Lattice gas on the star lattice, with a hard core, V₂, V₃ and V₄

The infinite star lattice has sites (0,−5), (−5,0), (5,0), (3,1), (1,3), (0,5), repeated with periods (4,4) and (−4,8), with metric R² = x² + xy + y². Each site has an occupation n = 0 or 1, and H = Σ V nᵢnⱼ, counting each pair once, with couplings labelled by symmetry class. No two particles may form a pair of class 1.

class | R² | example | pairs per site
1 | 3 | (5,0) to (3,1) | 1
2 | 4 | (3,1) to (1,3) | 1/2
3 | 13 | (5,0) to (1,3) | 2
4 | 25 | (5,0) to (0,5) | 1

Bound the least energy per site E₀ at each density θ from 0 to close packing, for (V₂, V₃, V₄) = (5, 1, −2), (3, 3, −1), (12, 3, 8) and (4, 2, 3).

With spatial averages θ = ⟨n⟩ and P = ⟨nᵢnⱼ⟩, the energy per site is E = (1/2)V₂P₂ + 2V₃P₃ + V₄P₄. An inequality that holds in every state of a small cluster can be averaged over all the cluster's symmetry images. That makes it a linear constraint on these moments in any configuration, periodic or not. Below, a, b, c, … are the values on a cluster's sites, in order, and brackets give the classes of their pairs. Coexisting domains of two structures attain the chord between their points (θ, E). Kanamori's method proves a chord to be E₀ by writing E minus the chord as a sum of nonnegative terms.

For (5, 1, −2), E = (5/2)P₂ + 2P₃ − 2P₄. A search of periodic cells suggests these structures, with moments (θ, P₂, P₃, P₄):
I: the empty lattice; (0, 0, 0, 0); E = 0
II: particles only at (−1,−3), (4,−3), (7,0), (−4,3), (1,3), (1,8), with periods (8,8), (−8,16) (24-site cell); (1/4, 0, 0, 1/4); E = −1/2
III: particles only where x + y ≡ 3 mod 4 (6-site cell); (1/3, 0, 1/6, 1/6); E = 0

On the triangle a (5,0), b (3,1), c (0,5) [ab excluded; bc in class 3; ac in 4], the integer N = a+b−c has ⟨N⟩ = θ and ⟨N²⟩ = 3θ − 2P₃ − 2P₄, so N(N−1) ≥ 0 gives L₁ = θ − P₃ − P₄ ≥ 0.
Chord I–II is exact, as E + 2θ = 2L₁ + (5/2)P₂ + 4P₃ ≥ 0.
On the 4-site cluster a (4,−1), b (5,0), c (3,1), d (1,3) [ab, ac, bc excluded; cd in 2; ad, bd in 3], N = a+b+c+d has ⟨N⟩ = 4θ and ⟨N²⟩ = 4θ + 2P₂ + 4P₃, so (N−1)(N−2) ≥ 0 gives L₂ = 1 − 4θ + P₂ + 2P₃ ≥ 0.
Chord II–III is exact, as E − (6θ − 2) = 2L₁ + 2L₂ + (1/2)P₂ ≥ 0.
On (4,−1), (5,0), (3,1) [all pairs excluded], only one particle fits, so L₃ = 1 − 3θ ≥ 0.
Also 1/3 − θ = (1/3)L₃, so III is close-packed.

So at chemical potential μ the ground state has θ = 1/4 for −2 < μ < 6. A linear program at fixed θ also bounds E₀, starting from the range that the one-site moment leaves each term alone (Fréchet's inequalities). The table gives its bound at the θ of II and III as larger clusters are admitted, and the worst gap there, relative to |E| = 1/2 of II.

θ | 1/4 | 1/3 | gap
each term alone (Fréchet) | −1/2 | −2/3 | 133%
plus L on ≤ 3 sites | −1/2 | −2/3 | 133%
plus L on ≤ 4 sites | −1/2 | 0 | 0

For (3, 3, −1), E = (3/2)P₂ + 6P₃ − P₄. The candidates are:
I: θ = 0, E = 0
II: θ = 1/4, E = −1/4
IV: particles only where x ≡ 0, 5, 7 mod 12 (18-site cell); (1/3, 1/3, 0, 1/3); E = 1/6

Chord I–II is exact, as E + θ = L₁ + (3/2)P₂ + 7P₃ ≥ 0.
Chord II–IV is exact, as E − (5θ − 3/2) = L₁ + (3/2)L₂ + 4P₃ ≥ 0.
So θ = 1/4 for −1 < μ < 5.

For (12, 3, 8), E = 6P₂ + 6P₃ + 8P₄. The candidates are:
I: θ = 0, E = 0
V: particles only where 8x + y ≡ 1, 11 mod 18 (18-site cell); (2/9, 0, 0, 0); E = 0
VI: particles only where 7x + y ≡ 1, 2, 10, 18, 19 mod 24 (36-site cell); (5/18, 0, 1/18, 0); E = 1/3
VII: particles only where 5x + y ≡ 1, 4, 8, 17 mod 24 (12-site cell); (1/3, 0, 1/6, 0); E = 1

Chord I–V is exact, as E = 6P₂ + 6P₃ + 8P₄ ≥ 0.
On a (−1,−3), b (4,−3), c (−3,−1), d (4,−1), e (−5,0), f (5,0), g (−4,1), k (3,1), l (−4,3), m (1,3), o (−3,4), p (−1,4), r (−5,5), s (0,5), add these lines, whose means follow the arrows:
  −(a + b + c + d + e + f + l + m + o + p) − 2(g + k + r + s) → −18θ
  2op + ac + bd + gl + km → 6P₂
  2(gr + ks + os + pr) + ae + ag + bf + bk + cl + dm + el + fm + go + kp → 18P₃
  2rs + ab + er + fs → 5P₄
  ad + bc − (cp + do) → 0, in a further class 7, with R² = 39
  gs + kr − (ep + fo) → 0, in a further class 8, with R² = 48
Over 1,024 allowed states the least sum is −4, so L₄ = 4 − 18θ + 6P₂ + 18P₃ + 5P₄ ≥ 0.
Chord V–VI is exact, as E − (6θ − 4/3) = (1/3)L₄ + 4P₂ + (19/3)P₄ ≥ 0.
Chord VI–VII is exact, as E − (12θ − 3) = 3L₂ + 3P₂ + 8P₄ ≥ 0.
So θ = 2/9 for 0 < μ < 6 and θ = 5/18 for 6 < μ < 12. At θ = 1/3 the linear program's bound, with Fréchet's inequalities always kept, drops from 1 to 2/3 without L₂. No other single L matters there.

For (4, 2, 3), E = 2P₂ + 4P₃ + 3P₄. The candidates are:
I: θ = 0, E = 0
V: θ = 2/9, E = 0
VI: θ = 5/18, E = 2/9
VIII: particles only where y ≡ 0 mod 2 (6-site cell); (1/3, 1/3, 0, 0); E = 2/3

Chord I–V is exact, as E = 2P₂ + 4P₃ + 3P₄ ≥ 0.
Chord V–VI is exact, as E − (4θ − 8/9) = (2/9)L₄ + (2/3)P₂ + (17/9)P₄ ≥ 0.
Chord VI–VIII is exact, as E − (8θ − 2) = 2L₂ + 3P₄ ≥ 0.
So θ = 2/9 for 0 < μ < 4 and θ = 5/18 for 4 < μ < 8. At θ = 1/3 the linear program's bound drops from 2/3 to 4/9 without L₂. No other single L matters there.

The searches whose results were kept took 0.09 s, with candidate clusters and inequalities already listed.